Pairing of 19 active spin-½ fermions in an evenly spaced ladder of 10-fold levels: quasi-spin bounds

The model keeps six levels at ε = 0, 1, 2, 3, 4, 5 (in model units), with room for 5, 5, 5, 5, 5, 5 time-reversed pairs. Of the 19 spin-½ fermions, one in level 4 stays unpaired (seniority 1), and its fixed energy 3 is left out. With p_j pairs in level j, and S₊ = Σ S_j₊ creating a pair in any state,
H = 2 p₂ + 4 p₃ + 6 p₄ + 8 p₅ + 10 p₆ − G S₊S₋, G = 0.3.
Bound the lowest energy E in this sector.

Bounds are rounded outwards (lower ones down, upper ones up), and the terms that go into them to the safe side. Gaps come from the printed numbers, unless stated otherwise.

Blocking leaves Ω = 5, 5, 5, 4, 5, 5 places for 9 pairs. The levels are quasi-spins 5/2, 5/2, 5/2, 2, 5/2, 5/2, with S_j₊S_j₋ = p_j(Ω_j − p_j + 1). The Fermi sea p = (5, 4, 0, 0, 0, 0) gives E ≤ 8 − 0.3·(5·1 + 4·2) = 4.1. The total quasi-spin is ≤ 29/2, so its Casimir gives S₊S₋ ≤ 9·21 = 189 and E ≥ 8 − 0.3·189 = −48.7. The state φ that attains 189 fills each level to 9/29, and has energy (9/29)·144 − 56.7 ≤ −12.01.

Schur complement. The state φ draws 9 of 29 places without replacement, so its energy variance is (9·20/28)·[1064/29 − (144/29)²] ≤ 77.357. Orthogonal to φ the quasi-spin is ≤ 27/2, so S₊S₋ ≤ 8·20 and H ≥ 8 − 0.3·160 = −40. With φ's energy rounded down, the lower root of (−12.011 − E)(−40 − E) = 77.357 gives E ≥ −42.54.

Pair vibrations (RPA). Close the lowest two levels, with ten pairs and energy 10. Let b = S_j₋/√Ω_j above and S_j₊/√Ω_j below. Then b†b is at most the number of excitations and [b, b†] ≤ 1, so Bogoliubov's sum of squares for true bosons, if stable, still bounds H from below. Give the bosons the coupling 0.067, and bound the other 0.233 of G by the Casimir. The modes solve
5/z + 5/(z − 2) + 5/(4 − z) + 4/(6 − z) + 5/(8 − z) + 5/(10 − z) = 1/0.067.
At z = 2.85 the left side is at most 1.7544 + 5.8824 + 4.3479 + 1.2699 + 0.9709 + 0.6994 < 1/0.067, so this chemical potential is stable, and the roots below that are ≤ 0.341 and 2.85. Their shifts from the closed levels give the zero-point energy, and the missing pair counts at the chemical potential, so E ≥ 10 − 2.85 − (0.341 − 0) − (2.85 − 2) − 0.233·189 ≥ −38.08.

Two-level pieces. Write H as a sum of five pieces, each with one step of the spectrum and a share of G, so that E is at least the sum of their minima. With q pairs above level k, a piece is tridiagonal in q, for two quasi-spins that Perron–Frobenius makes maximal.
k | piece | quasi-spins | q | lowest ≥
1 | 2 q − 0.066 S₊S₋ | 5/2, 12 | 4 to 9 | 0.180
2 | 2 q − 0.084 S₊S₋ | 5, 19/2 | 0 to 9 | −6.659
3 | 2 q − 0.075 S₊S₋ | 15/2, 7 | 0 to 9 | −8.284
4 | 2 q − 0.057 S₊S₋ | 19/2, 5 | 0 to 9 | −7.340
5 | 2 q − 0.018 S₊S₋ | 12, 5/2 | 0 to 5 | −2.705
Piece 1 has diagonal (2.126, 2.872, 3.882, 5.156, 6.694, 8.496) and off-diagonal −0.066·(√500, √912, √1134, √1088, √720). Shifted by −0.180, its pivots are 1.95, 1.57, 1.18, 0.776, 0.406, 0.60 > 0.
Piece 5 has diagonal (−2.592, −0.538, 1.588, 3.786, 6.056, 8.398) and off-diagonal −0.018·(√720, √1088, √1134, √912, √500). Shifted by 2.705, its pivots are 0.113, 0.103, 0.856, 6.06, 8.71, 11 > 0.
Summing all five, E ≥ −24.81.

Barta. No off-diagonal element of H is positive, so E is at least the least local energy Hψ/ψ of any ψ > 0. With the amplitude Π x_j^p_j on each placement of the 9 pairs, Hψ/ψ = Σ 2ε_j p_j − G[9 + (Σ p_j/x_j)(Σ (Ω_j − p_j) x_j)]. For x = 1, 0.777, 0.575, 0.483, 0.403, 0.349, the five lowest of the 1,596 fillings p and the highest are
(0, 0, 0, 0, 4, 5): 82 − 0.3·(9 + 24.253·14.095) ≥ −23.26
(0, 0, 0, 0, 5, 4): 80 − 0.3·(9 + 23.869·14.041) ≥ −23.25
(5, 4, 0, 0, 0, 0): 8 − 0.3·(9 + 10.149·9.344) ≥ −23.15
(0, 0, 5, 0, 4, 0): 52 − 0.3·(9 + 18.6213·12.965) ≥ −23.13
(5, 0, 4, 0, 0, 0): 16 − 0.3·(9 + 11.957·10.152) ≥ −23.12
(4, 0, 0, 0, 0, 5): 50 − 0.3·(9 + 18.327·11.707) ≥ −17.07
So E ≥ −23.26.

The projected BCS state (S₁₊ + 0.77 S₂₊ + 0.59 S₃₊ + 0.46 S₄₊ + 0.38 S₅₊ + 0.32 S₆₊)⁹|blocked⟩/9! has a squared norm of about 1346, the t⁹ coefficient of (1 + t)⁵ (1 + 0.5929 t)⁵ (1 + 0.3481 t)⁵ (1 + 0.2116 t)⁴ (1 + 0.1444 t)⁵ (1 + 0.1024 t)⁵. It has ⟨p⟩ ≈ 2.92, 2.24, 1.59, 0.870, 0.790, 0.584 and, from unrounded values, Σ 2ε_j⟨p_j⟩ ≤ 28.2286 and ⟨S₊S₋⟩ ≥ 162.6567, so E ≤ 28.2286 − 0.3·162.6567 ≤ −20.568. Barta's least and greatest local energies Hψ/ψ for a converged ψ > 0 (1,596 components, 60 ms) give −20.579 ≤ E ≤ −20.578, with ⟨p⟩ ≈ 2.93, 2.24, 1.59, 0.887, 0.784, 0.570. That upper bound is a gain of 24.678 on the sea, of which this projected state misses 0.041%.

The column G = 0.3 gives the gap from each lower bound above to −20.578, as a share of that gain. The other two use their own gains, and retuned, unrounded bounds.
method | G = 0.075 | G = 0.3 | G = 1.2 | time
Casimir | 1759% | 114% | 20% | <1 ms
Schur | 1750% | 89% | 4.3% | <1 ms
bosons | 262% | 71% | 13% | 0.2 s
two-level pieces | 327% | 17% | 0.76% | 0.1 s
Barta | 213% | 11% | 0.45% | 40 ms